The magnetization curve of the spin-(½, 2, ½) Heisenberg AB₂ chain with single-ion anisotropy

Each cell n ∈ ℤ has spins aₙ, bₙ and cₙ of lengths ½, 2 and ½ (ħ = 1), and

H = H₀ − h Sᶻ_total, with H₀ = Σₙ [aₙ·bₙ + aₙ·cₙ + bₙ·aₙ₊₁ + cₙ·aₙ₊₁ − 0.5 (bᶻₙ)²].

Bound M, the ground state's Sᶻ per cell, for h ≥ 0.

Bounds on energies, M and h are rounded outwards (lower ones down, upper ones up). Widths come from the printed bounds.

Let e(h) be the ground-state energy per cell. At h = 4, the translates of

K = 0.8 a₁·b₁ + 0.2 a₂·b₂ + 0.8 a₁·c₁ + 0.2 a₂·c₂ + b₁·a₂ + c₁·a₂ − 0.4 (bᶻ₁)² − 0.1 (bᶻ₂)² − 2.1 aᶻ₁ − 1.9 aᶻ₂ − 4.1 bᶻ₁ + 0.1 bᶻ₂ − 3.9 cᶻ₁ − 0.1 cᶻ₂

add up to H. The lowest sectors of K begin at −12.937 for total Sᶻ = 0 (68 states), −12.9765 for 1 (62), −12.731 for 2 (48), −12.719 for 3 (32), −12.910 for 4 (17) and −12.889 for 5 (6). So e(4) ≥ −12.977.

Below, L ≤ e comes in the same way from clusters of up to eight spins, with the best added operator that cancels between translates. These are separate certificates, which are not printed, and L(4) = −12.89672 improves on the bound from K. A matrix-product state with ⟨H₀⟩ ≤ ε and magnetization m (both rounded safely) gives e ≤ U = ε − hm, rounded up. Reversing all spins shows that M ≥ 0 for h > 0. A ground state at h is a trial state at h′, so (h′ − h)M ≤ U(h) − L(h′), and the best h′ on each side gives the last column. A cluster certificate proves M = 3 for h > 5.838.

h | ε | m | U | L | proved M
0 | −4.8957 | 2 | −4.8957 | −4.8975 | within ±2.01
0.5 | −4.8957 | 2 | −5.8957 | −5.8971 | 1.9964 to 2.0003
1 | −4.8957 | 2 | −6.8957 | −6.8969 | 1.9982 to 2.0004
1.5 | −4.89572 | 2 | −7.89572 | −7.89669 | 1.9988 to 2.0004
2 | −4.89572 | 2 | −8.89572 | −8.89659 | 1.9991 to 2.0005
2.5 | −4.89572 | 2 | −9.89572 | −9.89653 | 1.9993 to 2.0007
3 | −4.89572 | 2 | −10.89572 | −10.89652 | 1.9994 to 2.0010
3.5 | −4.89572 | 2 | −11.89572 | −11.89656 | 1.9995 to 2.0015
4 | −4.89572 | 2 | −12.8957 | −12.89672 | 1.9996 to 2.0030
4.5 | −4.8957 | 2 | −13.8957 | −13.8972 | 1.999 to 2.059
5 | −4.0035 | 2.1803 | −14.905 | −14.925 | 2.01 to 2.43
5.5 | −2.012 | 2.5609 | −16.0969 | −16.117 | 2.34 to 2.81
6 | 0.5 | 3 | −17.5 | −17.5 | 3

The trial energy −4.89572 − 2h exceeds L(0) by at most 0.00178 and L(4.5) by at most 0.00148, so 2 − 0.00178/h ≤ M ≤ 2 + 0.00148/(4.5 − h) in between. For 1.125 ≤ h ≤ 3.375, this keeps M within 1.9984 to 2.0014, where 2 is 2/3 of saturation. The trial state at h = 1.5 has, averaged over n, ⟨aᶻₙ⟩ = −0.438, ⟨bᶻₙ⟩ = 1.956, ⟨cᶻₙ⟩ = 0.482, ⟨aₙ·bₙ⟩ = −1.169, ⟨aₙ·cₙ⟩ = −0.312, ⟨bₙ·aₙ₊₁⟩ = −1.169, ⟨cₙ·aₙ₊₁⟩ = −0.312 and ⟨(bᶻₙ)²⟩ = 3.869.

At h = 2.5, the rows 0.5 and 4 give (−5.8971 + 9.89572)/2 ≤ M ≤ (−9.89572 + 12.89672)/1.5. That interval depends on the cluster (a run of sites in the order a₁, b₁, c₁, a₂, …) as follows. The row a₁…c₂ beats the −12.977 of K on the same cluster, because K has only simple weights and no other added operator.

best of up to three clusters of each length, by the sum of both L | L(0.5) | L(4) | M(2.5) | width, as a part of saturation | time
a₁…a₂ | −6.155 | −12.944 | 1.87 to 2.04 | 5.7% | 0.1 s
a₁…b₂ | −6.036 | −12.921 | 1.929 to 2.017 | 2.9% | 0.4 s
a₁…c₂ | −5.909 | −12.909 | 1.993 to 2.009 | 0.53% | 0.5 s
a₁…a₃ | −5.8978 | −12.8968 | 1.9989 to 2.0008 | 0.063% | 2 s
first table (up to 8 spins) | −5.8971 | −12.89672 | 1.9993 to 2.0007 | 0.047% | 13 s

The rounded table can't prove an exactly flat plateau, but it limits how wide one can be. A state of magnetization M has ⟨H₀⟩ ≥ L + hM for every row of the first table. To be a ground state it must lie at or below every trial energy, which is possible only between the fields listed here for chosen values of M.

M | ⟨H₀⟩ ≥ | lowest h | highest h
0 | −4.8975 | 0 | (−4.89572 + 4.8975)/2 ≤ 0.01
1 | −4.8975 | 0 | (−4.89572 + 4.8975)/(2 − 1) ≤ 0.01
2 | −4.89652 | 0 | (−4.0035 + 4.89652)/(2.1803 − 2) ≤ 4.96